A renormalized lower bound for the spin-1 Heisenberg chain with rhombic anisotropy and a field along z

Each site n ∈ ℤ has a spin Sₙ of length 1 (ħ = 1), and

H = Σₙ [Sₙ·Sₙ₊₁ − 0.1 [(Sˣₙ)² − (Sʸₙ)²] − Sᶻₙ].

Bound the ground-state energy per site, e, by consistent marginals that a matrix-product tensor compresses.

Bounds are rounded outwards (lower ones down, upper ones up). Gaps come from the printed numbers.

Turning every second spin by π about z makes the summand −SˣₙSˣₙ₊₁ − SʸₙSʸₙ₊₁ + SᶻₙSᶻₙ₊₁ − 0.1 (Sˣₙ)² + 0.1 (Sʸₙ)² − Sᶻₙ, and all below is in that frame. Take the matrix-product state with A(+) = [[6, 4], [−4, −1]], A(0) = [[7, −1], [1, 3]] and A(−) = [[4, −4], [4, −3]]. On the entries 11, 12, 22 of a symmetric M, its transfer map M → ΣAMAᵀ is [[101, 2, 33], [−1, −30, 5], [33, −10, 19]], with leading eigenvalue 112.62. Contracting with the left and right fixed points [[0.740, −0.004], [−0.004, 0.260]] and [[0.740, 0.004], [0.004, 0.260]] (shown rounded) gives ⟨SˣₙSˣₙ₊₁⟩ = 0.6799, ⟨SʸₙSʸₙ₊₁⟩ = 0.3159, ⟨SᶻₙSᶻₙ₊₁⟩ = −0.2620, ⟨(Sˣₙ)²⟩ = 0.8034, ⟨(Sʸₙ)²⟩ = 0.5971 and ⟨Sᶻₙ⟩ = 0.1579, so e ≤ −1.436. Bond dimension χ = 48 gives e ≤ −1.465. The best product state found has −1.173, which puts the correlation energy at about 0.292. Gaps to −1.465, in brackets below, are fractions of that.

Minimizing the energy over density matrices of a window whose left and right marginals agree gives e ≥ −2.003 on 2 sites (184%), −1.569 on 3 (36%), −1.518 on 4 (18%) and −1.503 on 5 (13%), the last in 1 s.

Beyond four sites, keep only ω = (1⊗W⊗1)ρ(1⊗W⊗1)ᵀ, of side 9χ², where W sends the inner spins to the product of their matrices: ++ → [[20, 20], [−20, −15]], +0 → [[46, 6], [−29, 1]], +− → [[40, −36], [−20, 19]], 0+ → [[46, 29], [−6, 1]], 00 → [[48, −10], [10, 8]], 0− → [[24, −25], [16, −13]], −+ → [[40, 20], [36, 19]], −0 → [[24, −16], [25, −13]], −− → [[0, −4], [4, −7]], and so on. If R and L multiply in one more spin's matrix on the right and on the left, the next length's ω′ ⪰ 0 has tr_right ω′ = (1⊗R)ω(1⊗R)ᵀ and tr_left ω′ = (L⊗1)ω(L⊗1)ᵀ. The state is also averaged over the rotation by π about z, which the four-site ρ must respect. The true state meets all these conditions whatever the tensor, so each entry below is a lower bound on e. A column ends when it stalls, closes the gap or grows costly.

sites | side of ρ | the tensor above | a χ = 3 tensor with energy −1.458
6 | 729 | −1.493 (9.6%), 0.1 s | −1.489 (8.2%), 1 s
8 | 6561 | −1.489 (8.2%), 0.2 s | −1.480 (5.1%), 2 s
12 | 3¹² | −1.488 (7.9%), 0.3 s | −1.477 (4.1%), 5 s
16 | 3¹⁶ | −1.488 (7.9%), 0.5 s | −1.477 (4.1%), 9 s
24 | 3²⁴ | not run | −1.477 (4.1%), 16 s

Compression leaves a gap of 0.012 at best in this table, 3.2 times smaller than the 0.038 of five full sites. A random χ = 2 tensor gives −1.507 (14%) on 12 sites. Altogether −1.477 ≤ e ≤ −1.465. The lower bound comes from the table's entry for 24 sites and χ = 3, and the upper from the state with χ = 48, by separate certificates that are not printed.

uncertified mean, in the turned frame | optimum on 24 sites, χ = 3 | a trial state of large χ
SˣₙSˣₙ₊₁ | 0.6092 | 0.6496
SʸₙSʸₙ₊₁ | 0.3965 | 0.3539
SᶻₙSᶻₙ₊₁ | −0.3075 | −0.2858
(Sˣₙ)² | 0.7675 | 0.7939
(Sʸₙ)² | 0.6287 | 0.6067
Sᶻₙ | 0.1492 | 0.1578